The head of the 3 ← 0 band of ²⁴Mg³¹P⁺

For the ³Σ⁻ state of ²⁴Mg³¹P⁺, with electron spin ignored, let ρ = r/(2.477 Å) > 0 be the scaled bond length and z = 1 − 1/ρ. At rotational quantum number J, in cm⁻¹,

H_J = 0.2033(−d²/dρ² + J(J + 1)/ρ²) + V, V = 142200z² − 194000z³ − 235000z⁴ − 104000z⁵ + 5100000z⁶.

The constant B = 0.2033 belongs to the reduced mass 13.518 u. V was fitted to CCSD(T)/def2-TZVPP energies from 2.17 to 2.96 Å (rms error 2 cm⁻¹ about its unrounded minimum) and made to keep a single well outside that range; the rounded numbers define H_J.

Its eigenvalues are E(v, J), v = 0, 1, …. The R branch has lines R(J) = E(3, J + 1) − E(0, J). Find a J at which they stop rising and turn back, and prove it. All claims are about this model, not about experiment.

Bounds, including derived ones, are rounded outwards (lower ones down, upper ones up). Widths come from the rounded bounds, not all of which are printed.

An uncertified grid solution has rotational constants B₀ = 0.202432 and B₃ = 0.197093. With m = J + 1 the lines are then near 988.68 + 0.399525m − 0.005339m², highest at J ≈ 36.4. The centrifugal term −4Dm³, with D = 0.2033²/142200 = 2.91×10⁻⁷, moves this to 36.0, and the grid's own lines peak at J = 36. A proof needs opposite signs for

R(36) − R(35) = E(3, 37) − E(3, 36) − E(0, 36) + E(0, 35),
R(37) − R(36) = E(3, 38) − E(3, 37) − E(0, 37) + E(0, 36).

Upper bounds alone decide neither. Sharp lower bounds up to v = 3 need a rough one on v = 4. Sturm's theorem gives V ≥ 99800(z − 0.0032)² − 4 on z < 1. This Kratzer potential has the exact levels 99800·0.9968²·(1 − g/n²) − 4, with g = 99800/0.2033 = 490900.148 and n = v + ½ + √(g + (J + ½)²). Hence E(4, 35) ≥ 1506.6 (n = 706.041444), E(4, 36) ≥ 1520.8 (n = 706.092758), E(4, 37) ≥ 1535.4 (n = 706.145493) and E(4, 38) ≥ 1550.4 (n = 706.199649).

At J = 37, the 4 functions ρ^(814.8 + k) exp(−805ρ), k = 0, 1, 2, 3, have Ritz values θ = 453.3349, 785.8500, 1113.2054, 1435.5389, rounded up. The residuals (H − θᵢ)φᵢ of the Ritz vectors have the Gram matrix

G ≈ [9.006340, −43.57588, 3.879299, 5.491318; −43.57588, 218.0888, −77.46038, 20.70124; 3.879299, −77.46038, 538.6196, −168.6912; 5.491318, 20.70124, −168.6912, 1032.335].

The distances to 1535.4 are d = 1082.065, 749.5501, 422.1946, 99.86117. Lehmann's lower bounds are the eigenvalues of the matrix form of Temple's formula,

θᵢδᵢⱼ − Gᵢⱼ/√(dᵢdⱼ) ≈ [453.3265, 0.0484, −0.0057, −0.0167; 0.0484, 785.5590, 0.1377, −0.0757; −0.0057, 0.1377, 1111.9296, 0.8216; −0.0167, −0.0757, 0.8216, 1425.2011],

namely E(0, 37) ≥ 453.3264, E(1, 37) ≥ 785.5589, E(2, 37) ≥ 1111.9275 and E(3, 37) ≥ 1425.2032.

The table's first two rows take their upper bounds from ρ^814.8 to ρ^817.8, times exp(−805ρ), and each later row adds one power at either end. Widths of enclosures are relative to 2B = 0.4066, the spacing of lines near the band's origin. Bounds that are not printed are kept to 7 decimals. Lehmann's times leave out optimizing the Kratzer potential and the exponents.

lower bounds | width of E(0, 37) | width of E(3, 37) | R(36) − R(35) | R(37) − R(36) | time
Kratzer | 8190% | 43600% | [−211, 211] | [−211, 211] | 200 ms
Lehmann, 4 functions | 2.1% | 2540% | [−11, 11] | [−11, 11] | 20 ms
Lehmann, 6 functions | 0.012% | 2450% | [−10, 10] | [−10, 10] | 20 ms
Lehmann, 8 functions | 4.9×10⁻⁵% | 8.6% | [−0.033, 0.039] | [−0.043, 0.027] | 30 ms
Lehmann, 10 functions | 2.5×10⁻⁵% | 0.56% | [0.0006, 0.0051] | [−0.0107, −0.0059] | 40 ms
Lehmann, 12 functions | 2.5×10⁻⁵% | 0.014% | [0.00281, 0.00293] | [−0.00832, −0.00820] | 50 ms
Lehmann, 14 functions | 2.5×10⁻⁵% | 0.00012% | [0.0028681, 0.0028693] | [−0.0082570, −0.0082558] | 50 ms

Both signs are first decided with 10 functions. The last row gives

J | E(0, J) | E(3, J + 1) | R(J)
35 | [423.8869269, 423.8869270] | [1419.9564427, 1419.9564432] | [996.0695157, 996.0695163]
36 | [438.4073760, 438.4073761] | [1434.4797605, 1434.4797610] | [996.0723844, 996.0723850]
37 | [453.3280008, 453.3280009] | [1449.3921289, 1449.3921294] | [996.0641280, 996.0641286]

So the R branch of ²⁴Mg³¹P⁺ turns back at J = 36, about 7.39 cm⁻¹ above the band's origin. Both estimates name the right line.

Gaps and ratios use the printed bounds unless stated. Intermediate decimals and uncertified values are each rounded from full precision.